Free energy of the spin-½ XXZ model on the bilayer kagome lattice at T = 4

The infinite bilayer kagome lattice has sites A to F in each cell (x,y). The bonds are A–B, A–C, A–C(−1,0), A–E, A–E(0,−1), B–D, B–D(−1,0), B–F, B–F(0,−1), C–D, C–E, C–E(1,−1), D–F, D–F(1,−1), E–F and their translates, where a bare letter means cell 0. Each site has Pauli matrices X, Y, Z, and H is the sum of XᵢXⱼ + YᵢYⱼ + (1/2) ZᵢZⱼ over bonds. Bound f = −T ln tr e^(−H/T) per site.

Bounds are rounded outwards (lower ones down, upper ones up). Gaps and their scale Δ come from the printed numbers, and Δ is rounded up.

Cover the lattice with copies of a tile of N sites. The product of their Gibbs states gives Nf ≤ −T ln tr e^(−H_tile/T) + ⟨cut bonds⟩ (Gibbs–Bogoliubov). For a lower bound, put bonds related by H's symmetries in one class, and divide each coupling in the tile by the share of its class that the tiles keep. H is then the mean of that tiling's symmetric images, and as f is concave in H, Nf is at least the scaled tile's free energy.

The tile 1 = A, 2 = B, 3 = C, 4 = D, 5 = E, 6 = F has these levels, with Sᶻ = ΣZᵢ/2.
Sᶻ = 0: the characteristic polynomial has the factor 8E³ − 68E² − 202E + 813, and the levels are (−5 − 4√15)/2, −13/2, (−5 − 4√3)/2 (×4), −4.029, −5/2, −1/2 (×2), (−5 + 4√3)/2 (×4), 3/2, 2.520, 7/2 (×2), (−5 + 4√15)/2, 10.008
Sᶻ = ±1: −7.290 (×2), −11/2, −5.001, −3/2 (×2), −0.295 (×2), 1/2 (×2), 3.085 (×2), 3.120, 9/2, 9.381
Sᶻ = ±2: on ↑↑↑↑↑↓, ↑↑↑↑↓↑, ↑↑↑↓↑↑, ↑↑↓↑↑↑, ↑↓↑↑↑↑, ↓↑↑↑↑↑, [3/2, 2, 2, 0, 2, 0; 2, 3/2, 0, 2, 0, 2; 2, 0, 3/2, 2, 2, 0; 0, 2, 2, 3/2, 0, 2; 2, 0, 2, 0, 3/2, 2; 0, 2, 0, 2, 2, 3/2] gives −5/2 (×2), 3/2 (×2), 7/2, 15/2
Sᶻ = ±3: 9/2
With them unrounded, the trace is e^(2.56) + 4e^(1.82) + e^(13/8) + 4e^(1.49) + 2e^(11/8) + … ≈ 117.14, and the cut bonds average zero, so f ≤ −3.1755. Scaling 1–3, 2–4, 1–5, 3–5, 2–6, 4–6 by 2 makes the trace e^(3.69) + e^(23/8) + 4e^(2.82) + 2e^(2.73) + 2e^(21/8) + … ≈ 283.2, so f ≥ −3.7642.

These are the bounds from the most compact tiles found, with times that leave out that search.
N | bonds kept | f ≥ | f ≤ | time
6 | 9 of 15 | −3.7642 | −3.1755 | 0.03 s
12 | 20 of 30 | −3.6995 | −3.2220 | 2 s

Now order the sites by y, then x, then letter. Give each a shield, a few earlier sites, and let h be its bonds to earlier sites. By strong subadditivity, f is at least the mean over sites of ⟨h⟩ − T[S(site and shield) − S(shield)]. Each term alone is at least −T ln λmax(R), where R is e^(−h/T) traced over the site.
A has the earlier neighbours C(−1,0), E(0,−1), and R has eigenvalues 2.000, 2.371 (×2), 2.568. Its shield then grows by E(1,−1), D(−1,0), F(0,−1).
B has the earlier neighbours A, D(−1,0), F(0,−1), and R has eigenvalues 2.160 (×4), 2.636 (×2), 3.051 (×2). Its shield then grows by F(1,−1), E(1,−1).
C has the earlier neighbours A, E(1,−1), and R has eigenvalues 2.000, 2.371 (×2), 2.568. Its shield then grows by B, F(1,−1), E(2,−1).
D has the earlier neighbours C, B, F(1,−1), and R has eigenvalues 2.160 (×4), 2.636 (×2), 3.051 (×2). Its shield then grows by F(2,−1), A.
E has the earlier neighbours C, A, and R has eigenvalues 2.000, 2.371 (×2), 2.568. Its shield then grows by D, B, E(−1,0).
F has the earlier neighbours E, D, B, and R has eigenvalues 2.160 (×4), 2.636 (×2), 3.051 (×2). Its shield then grows by F(−1,0), E(−1,0).
So −(2/3) ln(2.568 × 3.051 × 2.568 × 3.051 × 2.568 × 3.051) gives f ≥ −4.12. The Markov entropy decomposition instead minimizes that mean over density matrices that agree wherever their images under H's symmetries overlap, with shields grown to k sites. Its gap to the best tiling's f ≤ −3.2220 is given relative to Δ = 0.663, the most that the best lower bound lets f lie below −T ln 2.
k | unknown averages | f ≥ | gap/Δ | time
2 | 24 | −3.5475 | 49% | 0.4 s
3 | 52 | −3.4681 | 37% | 0.3 s
4 | 226 | −3.4439 | 33% | 2 s
5 | 1083 | −3.4353 | 32% | 9 s

These are some uncertified averages in the density matrices that attain those bounds, with a dash where none of them holds the sites.
average | k = 2 | k = 3 | k = 5
⟨XX⟩ on A, B | −0.332 | −0.311 | −0.275
⟨ZZ⟩ on A, B | −0.205 | −0.187 | −0.167
⟨XX⟩ on A, C | −0.217 | −0.209 | −0.199
⟨ZZ⟩ on A, C | −0.153 | −0.143 | −0.138
⟨XX⟩ on A, E(1,−1) | 0.401 | 0.140 | 0.045
⟨XX⟩ on C(−1,0), E(1,−1) | – | −0.214 | −0.034
⟨XX⟩ on E(0,−1), E(1,−1) | – | −0.214 | −0.008
⟨XX⟩ on A, D(−1,0) | 0.238 | 0.150 | 0.078
⟨XX⟩ on E(1,−1), B | – | −0.401 | −0.042

With translations as the only lattice symmetry, k = 4 gives −3.4729. For comparison, the high-temperature series −T ln 2 − (45/16)T⁻¹ + (1/6)T⁻² + (1613/384)T⁻³ is no bound. It is set beside the bounds on f here.
T | k = 4 ≥ | tiles ≤ | series
16 | −11.266 | −11.207 | −11.264
8 | −5.893 | −5.778 | −5.886
4 | −3.444 | −3.222 | −3.400
2 | −2.553 | −2.172 | −2.226
1 | −2.368 | −1.859 | 0.862